At which order in the interaction does each density-matrix bound fail? 1,2-dithiete (C₂H₂S₂) with C1–C2 at 1.6 Å, (10e, 9o)

The model geometry is planar C2v, with these bond lengths in Å: C1–C2 1.35; C1–S2, C2–S1 1.76; S1–S2 2.12; C1–H1, C2–H2 1.08. Angle: H1–C1–C2 132°. From there C1–C2 is set to 1.6 Å, with the other exactly given coordinates fixed. H is the Coulomb Hamiltonian of 10 electrons in the 9 active orbitals of a ¹A₁ CASSCF/6-31G solution, with 18 inner orbitals (8 a₁, 1 a₂, 2 b₁, 7 b₂) kept full. The orbitals listed are the canonical Hartree–Fock orbitals of this H. This finite model is defined by its integrals in double precision, and its lower bounds say nothing about the continuum.

Orbitals (C2v labels; main atomic weights):
1 (a₁): σ(C–C, C–S); C 2p 38%, C 2s 35%
2 (b₂): mixed; S 3p 55%, C 2p 28%
3 (a₁): σ(C–C, C–S); C 2p 65%, S 3p 32%
4 (a₂): mixed π; S 3p 88%, C 2p 12%
5 (b₁): π(C1–C2); C 2p 97%
6 (a₂): π*(C1–C2); C 2p 89%, S 3p 11%
7 (a₁): σ*(C–S); S 3p 39%, C 2p 36%
8 (b₂): σ*(C–C, C–S); S 3p 39%, C 2s 29%, C 2p 24%
9 (b₂): σ*(C1–C2); C 2p 77%, C 2s 18%

The determinant Φ with occupations |222220000⟩ lies at −871.6842 hartree. E is H's lowest singlet eigenvalue, in millihartree (mEh) from there, and −E will be called the correlation energy. Now let F be Φ's Fock operator and H(λ) = F + λ(H − F), with integrals again in double precision. E(λ) is its lowest singlet eigenvalue minus ⟨Φ|H(λ)|Φ⟩. How do the lower bounds on E(λ)/λ² depend on λ?

Energy bounds are rounded outwards (lower ones down, upper ones up). The gaps and percentages that follow come from the printed numbers.

⟨H⟩ is linear in the one- and two-electron density matrices (the moments), so its minimum under conditions that every state obeys is a lower bound, here certified in interval arithmetic. The minimizing moments are called the optimum. With annihilators a, occupations n = a†a and their total N, ⟨B†B⟩ ≥ 0 for any linear combination B of monomials aa (D), a†a† (Q) or a†a (G). For aaa (T1) or a†aa (T2), the three-electron terms cancel in ⟨B†B + BB†⟩ ≥ 0. The moments are spin-invariant, and obey the sum rules ⟨X(N − 10)⟩ = ⟨XS_z⟩ = 0 for X = 1 or a†a.

The orbital energies are −849, −593, −536, −372, −349, 145, 311, 412, 509 mEh. As λ → 0, E/λ² tends to the MP2 energy. In it, moving electrons i,j → a,b gives −c(x² + y² − xy)/Δ, with the repulsion integrals x = (i,a|j,b) and y = (i,b|j,a), the rise Δ in orbital energies, and c = 1, 2 or 4 orderings of the indices. The largest terms are:
3,5 → 6,9: (3,6|5,9) = 12 and (3,9|5,6) = 96, so −4×(12² + 96² − 12×96)/1539 = −21.3
5,5 → 6,6: (5,6|5,6) = 144, so −144²/988 = −21.0
1,5 → 6,8: (1,6|5,8) = −19 and (1,8|5,6) = −62, so −4×(19² + 62² − 19×62)/1755 = −6.9
2,5 → 6,7: (2,6|5,7) = 13 and (2,7|5,6) = 52, so −4×(13² + 52² − 13×52)/1398 = −6.3
1,5 → 6,9: (1,6|5,9) = −15 and (1,9|5,6) = −59, so −4×(15² + 59² − 15×59)/1852 = −6.1
2,3 → 7,8: (2,7|3,8) = −28 and (2,8|3,7) = −59, so −4×(28² + 59² − 28×59)/1852 = −5.6
1,2 → 7,8: (1,7|2,8) = −53 and (1,8|2,7) = −52, so −4×(53² + 52² − 53×52)/2165 = −5.1
From unrounded integrals, all terms add up to −114.81 (uncertified).

Bounds on E/λ², from above by the numerically exact full-CI state Ψ, with each gap as a share of that correlation energy. Pauli caps each spin orbital at one electron, and – was not solved.
λ | weight of Φ | upper | D+Pauli | DQ | DG | DQG | DQG+T1 | DQG+T1+T2
1/32 | 0.99993 | −115.233 | −88017 (76282%) | −581 (404%) | −126.37 (9.7%) | −121.11 (5.1%) | −116.920 (1.5%) | –
1/16 | 0.99970 | −115.662 | −45706 (39417%) | −583 (404%) | −126.88 (9.7%) | −121.59 (5.1%) | −117.355 (1.5%) | –
1/8 | 0.9988 | −116.5521 | −24464 (20890%) | −587 (404%) | −128.00 (9.8%) | −122.62 (5.2%) | −118.278 (1.5%) | −116.5562 (0.0035%)
1/4 | 0.9950 | −118.4720 | −13602 (11381%) | −598 (405%) | −130.58 (10%) | −124.99 (5.5%) | −120.366 (1.6%) | −118.4957 (0.020%)
1/2 | 0.9780 | −123.0322 | −7745 (6195%) | −631 (413%) | −137.33 (12%) | −131.10 (6.6%) | −125.74 (2.2%) | −123.1751 (0.12%)
1 | 0.883 | −137.369 | −4383 (3091%) | −1323 (863%) | −159.4 (16%) | −151.23 (10%) | −143.62 (4.6%) | −138.309 (0.68%)
2 | 0.096 | −242.885 | −2797 (1052%) | −1593 (556%) | −273.1 (12%) | −259.16 (6.7%) | −249.82 (2.9%) | −244.612 (0.71%)
−1/2 | 0.9833 | −109.1320 | −11208 (10170%) | −616 (464%) | −121.45 (11%) | −116.23 (6.5%) | −111.95 (2.6%) | −109.2262 (0.086%)
−1 | 0.939 | −104.699 | −6913 (6503%) | −1497 (1330%) | −123.40 (18%) | −118.46 (13%) | −110.61 (5.6%) | −105.335 (0.61%)
seconds at λ = 1 | – | – | 0.1 | 0.2 | 0.2 | 0.2 | 0.6 | 4.4

If a gap in E goes as λᵖ, then doubling λ multiplies the gap in E/λ² by 2ᵖ⁻².
conditions | λ | p
D+Pauli | 1/32 to 1/16 | 2 + log₂(45590.338/87901.767) = 1.1
DQ | 1/32 to 1/16 | 2 + log₂(467.338/465.767) = 2.0
DG | 1/32 to 1/16 | 2 + log₂(11.218/11.137) = 2.0
DQG | 1/32 to 1/16 | 2 + log₂(5.928/5.877) = 2.0
DQG+T1 | 1/32 to 1/16 | 2 + log₂(1.693/1.687) = 2.0
DQG+T1+T2 | 1/8 to 1/4 | 2 + log₂(0.0237/0.0041) = 4.5
To judge by these couplings: D+Pauli fails already at first order; DQ, DG, DQG and DQG+T1 get the second-order (MP2) term wrong; DQG+T1+T2 has an error that falls much faster than λ².

An eigenvalue is the least value of a condition's mean square over B with coefficients of norm 1. These are uncertified, like the moments below (– if above −10⁻⁵).
λ | 1/8 | 1/4 | 1/2 | 1 | 2 | −1/2 | −1
G at the DQ optimum | −0.030 | −0.12 | −0.41 | −3.0 | −3.0 | −0.38 | −2.0
T1 at the DQG optimum | −0.00006 | −0.00027 | −0.0014 | −0.0078 | −0.11 | −0.0011 | −0.0068
T2 at the DQG optimum | −0.00010 | −0.00041 | −0.0020 | −0.013 | −0.19 | −0.0019 | −0.012

At λ = 1/4, the DQ optimum violates G, for example on orbitals 7 [σ*(C–S)] and 8 [σ*(C–C, C–S)]. Take B₁ = a†₈↓a₇↓ and B₂ = a†₇↑a₈↑.
rounded mean of | Ψ | DQ
B₁†B₁ = n₇↓(1−n₈↓) = n₇↓ − n₇↓n₈↓ | 0.001 | −0.001
B₂†B₂ = (1−n₇↑)n₈↑ = n₈↑ − n₇↑n₈↑ | 0.001 | −0.001
B₁†B₂ = a†₇↓a₈↓a†₇↑a₈↑ = a†₇↑a†₇↓a₈↓a₈↑ | 0.000 | 0.005
The last column's −0.001 for B₁ is already impossible, and the cross term makes it worse. For B = B₁ − B₂, ⟨B†B⟩ = −0.001 − 0.001 − 2×0.005 = −0.012, against 0.002 in Ψ.

At λ = 1/4, the DQG optimum violates T1, for example on orbitals 1 [σ(C–C, C–S)], 2 [mixed] and 8 [σ*(C–C, C–S)]. For B = a₈↑a₂↑a₁↑ (braces are anticommutators), {B†, B} = n₁↑n₂↑n₈↑ + (1−n₁↑)(1−n₂↑)(1−n₈↑) = 1 − n₁↑ − n₂↑ − n₈↑ + n₁↑n₂↑ + n₁↑n₈↑ + n₂↑n₈↑ has the mean 0.00007 in Ψ, but −0.00015 in that optimum.

At λ = 2, the DQ optimum violates G, for example on orbitals 3 [σ(C–C, C–S)], 7 [σ*(C–S)] and 9 [σ*(C1–C2)]. Take B₁ = a†₇↑a₉↓ and B₂ = a†₃↑a₉↓.
rounded mean of | Ψ | DQ
B₁†B₁ = (1−n₇↑)n₉↓ = n₉↓ − n₇↑n₉↓ | 0.184 | −0.233
B₂†B₂ = (1−n₃↑)n₉↓ = n₉↓ − n₃↑n₉↓ | 0.182 | −0.283
B₁†B₂ = −n₉↓a†₃↑a₇↑ | 0.017 | 0.748
The last column's −0.283 for B₂ is already impossible, and the cross term makes it worse. For B = B₁ − B₂, ⟨B†B⟩ = −0.233 − 0.283 − 2×0.748 = −2.012, against 0.332 in Ψ.

At λ = 2, the DQG optimum violates T1, for example on orbitals 5 [π(C1–C2)], 6 [π*(C1–C2)] and 9 [σ*(C1–C2)]. Take B₁ = a₉↑a₅↓a₅↑ and B₂ = a₉↑a₆↓a₆↑.
rounded mean of | Ψ | DQG
{B₁†, B₁} = n₅↑n₅↓n₉↑ + (1−n₅↑)(1−n₅↓)(1−n₉↑) = 1 − n₅↑ − n₅↓ − n₉↑ + n₅↑n₅↓ + n₅↑n₉↑ + n₅↓n₉↑ | 0.372 | 0.431
{B₂†, B₂} = n₆↑n₆↓n₉↑ + (1−n₆↑)(1−n₆↓)(1−n₉↑) | 0.272 | 0.020
{B₁†, B₂} = [n₉↑ + (1−n₉↑)]a†₅↑a†₅↓a₆↓a₆↑ = a†₅↑a†₅↓a₆↓a₆↑ | −0.304 | −0.167
In the last column the cross term's size exceeds the Cauchy–Schwarz limit √(0.431×0.020) = 0.093. For B = B₁ + 2B₂, ⟨B†B + BB†⟩ = 0.431 + 4×0.020 − 4×0.167 = −0.157, against 0.244 in Ψ.

At λ = −1, the DG optimum violates Q, for example on orbitals 3 [σ(C–C, C–S)], 7 [σ*(C–S)] and 9 [σ*(C1–C2)]. Take B₁ = a†₇↑a†₇↓, B₂ = a†₉↑a†₉↓ and B₃ = a†₃↑a†₃↓.
rounded mean of | Ψ | DG
B₁†B₁ = (1−n₇↑)(1−n₇↓) = 1 − n₇↑ − n₇↓ + n₇↑n₇↓ | 0.983 | 0.972
B₂†B₂ = (1−n₉↑)(1−n₉↓) = 1 − n₉↑ − n₉↓ + n₉↑n₉↓ | 0.976 | 0.969
B₃†B₃ = (1−n₃↑)(1−n₃↓) = 1 − n₃↑ − n₃↓ + n₃↑n₃↓ | 0.003 | 0.004
B₁†B₂ = a₇↓a₇↑a†₉↑a†₉↓ = a†₉↑a†₉↓a₇↓a₇↑ | 0.001 | 0.007
B₁†B₃ = a₇↓a₇↑a†₃↑a†₃↓ = a†₃↑a†₃↓a₇↓a₇↑ | 0.028 | 0.057
B₂†B₃ = a₉↓a₉↑a†₃↑a†₃↓ = a†₃↑a†₃↓a₉↓a₉↑ | 0.047 | 0.073
For B = B₁ + B₂ − 11B₃, the last column gives ⟨B†B⟩ = 0.972 + 0.969 + 121×0.004 + 2×0.007 − 22×0.057 − 22×0.073 = −0.421, against 0.674 in Ψ.

The DQ gap is 54 times the DG gap with repulsion (λ = 1), and 74 times it with attraction (λ = −1).